Dicke model of 20 + 2 + 20 qubits

Qubits with Pauli matrices X, Y, Z form groups of N = 20, 2 and 20, and Σₛ sums over group s. They couple to an untruncated mode through q = a + a† and yₛ = ΣₛXᵢ/√Nₛ. In units of a's quantum,
H = a†a + 0.125Σ₁Zᵢ + Σ₂Zᵢ + 2Σ₃Zᵢ + 0.3qy₁ + 0.5qy₂ + 0.4qy₃.
Enclose the ground energy E over all spin sectors, and ⟨q²⟩.

Bounds are rounded outwards (lower ones down, upper ones up), and product states' energies are rounded up. Gaps come from the printed numbers.

With |A|² = A†A, a†a = |a − a†|²/4 + q²/4 − 1/2, so the commuting coordinates x = (q, y₁, y₂, y₃) have the potential xᵀKx/4, with K = [1, 0.6, 1, 0.8; 0.6, 0, 0, 0; 1, 0, 0, 0; 0.8, 0, 0, 0]. The qubits' splittings are Δ = 0.25, 2, 4. If each group were an oscillator (Holstein–Primakoff), the squared frequencies would be the eigenvalues of diag(1, 0.25, 2, 4)(K + diag(0, 0.25, 2, 4)), so z⁴ − 21.0625z³ + 80.6625z² − 24.925z − 4.4 = 0 and z ≈ −0.125, 0.481, 4.54, 16.2. A negative root means that ⟨X⟩ = 0 is unstable at large N, so there is no estimate. A product state with ⟨X⟩ = 0.919, 0.837, 0.19, and each mode in its best Gaussian state, gives E ≤ −46.0373. Ritz's method on 1911 permutation-symmetric states about it gives E ≤ −46.1003, a gain of C ≈ 0.0630.

From below, subtract |A|²/4 for one operator A on each mode and each qubit, as if the ground state were a Gaussian in x.
For a: A = (a − a†) + 0.888q + 0.751y₁ + 0.51y₂ + 0.167y₃. Its commutator leaves (0.888 − 1)/2 = −0.056.
For a qubit of group 1: A = −icY + 0.794(X − y₁/√20) + (0.106q + 0.135y₁ − 0.048y₂ − 0.004y₃)/√20. Its own X has the weight 0.794 + (0.135 − 0.794)/20 = 0.76105, so c = 0.25/0.76105 ≈ 0.32849 makes the commutator supply 0.125Z. In the sum over the group, Σ(X − y/√N)² = N − y² and its cross terms cancel, so the group costs 20(c² + 0.794²)/4 ≤ 3.6918.
For a qubit of group 2: A = −icY + 1.922(X − y₂/√2) + (0.303q − 0.204y₁ + 1.851y₂ − 0.01y₃)/√2. Its own X has the weight 1.922 + (1.851 − 1.922)/2 = 1.8865, so c = 2/1.8865 ≈ 1.0602, and the cost is 2(c² + 1.922²)/4 ≤ 2.4091.
For a qubit of group 3: A = −icY + 2.02(X − y₃/√20) + (0.325q − 0.063y₁ − 0.033y₂ + 2.012y₃)/√20. Its own X has the weight 2.02 + (2.012 − 2.02)/20 = 2.0196, so c = 4/2.0196 ≈ 1.98059, and the cost is 20(c² + 2.02²)/4 ≤ 40.0157.
Let W's rows be the linear forms in x that end each A. What is left of K is
K + diag(0, 0.794², 1.922², 2.02²) − WᵀW = [0.002786, 0.001089, 0.00208, 0.001258; 0.001089, 0.002625, −0.001005, −0.000161; 0.00208, −0.001005, 0.00439, −0.000456; 0.001258, −0.000161, −0.000456, 0.004251].
That is positive semidefinite, with the nonzero pivots 0.0028, 0.0022, 0.0013, 6.8e-4, so E ≥ −0.056 − 3.6918 − 2.4091 − 40.0157 = −46.1726.

With more digits, and with parts of W left out:
restriction | lower bound | gap/C | time
no x in the mode's A (adiabatic) | −46.538 | 6.9 | 20 ms
W diagonal | −48.555 | 39 | 20 ms
no q in the qubits' A | −46.353 | 4.0 | 20 ms
no y in the mode's A | −46.525 | 6.7 | 20 ms
no restriction | −46.1644 | 1.0 | 20 ms

Re-optimized squares give H + 0.05q² ≥ −45.4164 and H − 0.01q² ≥ −46.3708. Subtracting E ≤ −46.1003 and dividing shows 13.678 ≤ ⟨q²⟩ ≤ 27.05 in the ground state, where a's vacuum has 1.

With one thing changed, and C taken afresh in each row:
change | product state's ⟨X⟩ | its energy | oscillator estimate | E | gap/C
mode–qubit couplings × 0.25 | 0, 0, 0 | −44.5000000 | −44.5121038 | [−44.5120871, −44.5120790] | 6.7e-4
× 0.5 | 0, 0, 0 | −44.50000 | −44.55497 | [−44.55448, −44.55426] | 0.0041
× 0.75 | 0.586, 0.43, 0.06 | −44.566 | unstable | [−44.719, −44.692] | 0.21
× 1.5 | 0.99, 0.978, 0.508 | −54.520 | unstable | [−54.634, −54.576] | 1.0
× 2 | 0.998, 0.995, 0.775 | −72.665 | unstable | [−72.776, −72.703] | 1.9
each N × 4 | 0.919, 0.837, 0.19 | −184.149 | unstable | [−184.275, −184.210] | 1.1
each N × 20 | 0.919, 0.837, 0.19 | −920.746 | unstable | [−920.872, −920.807] | 1.1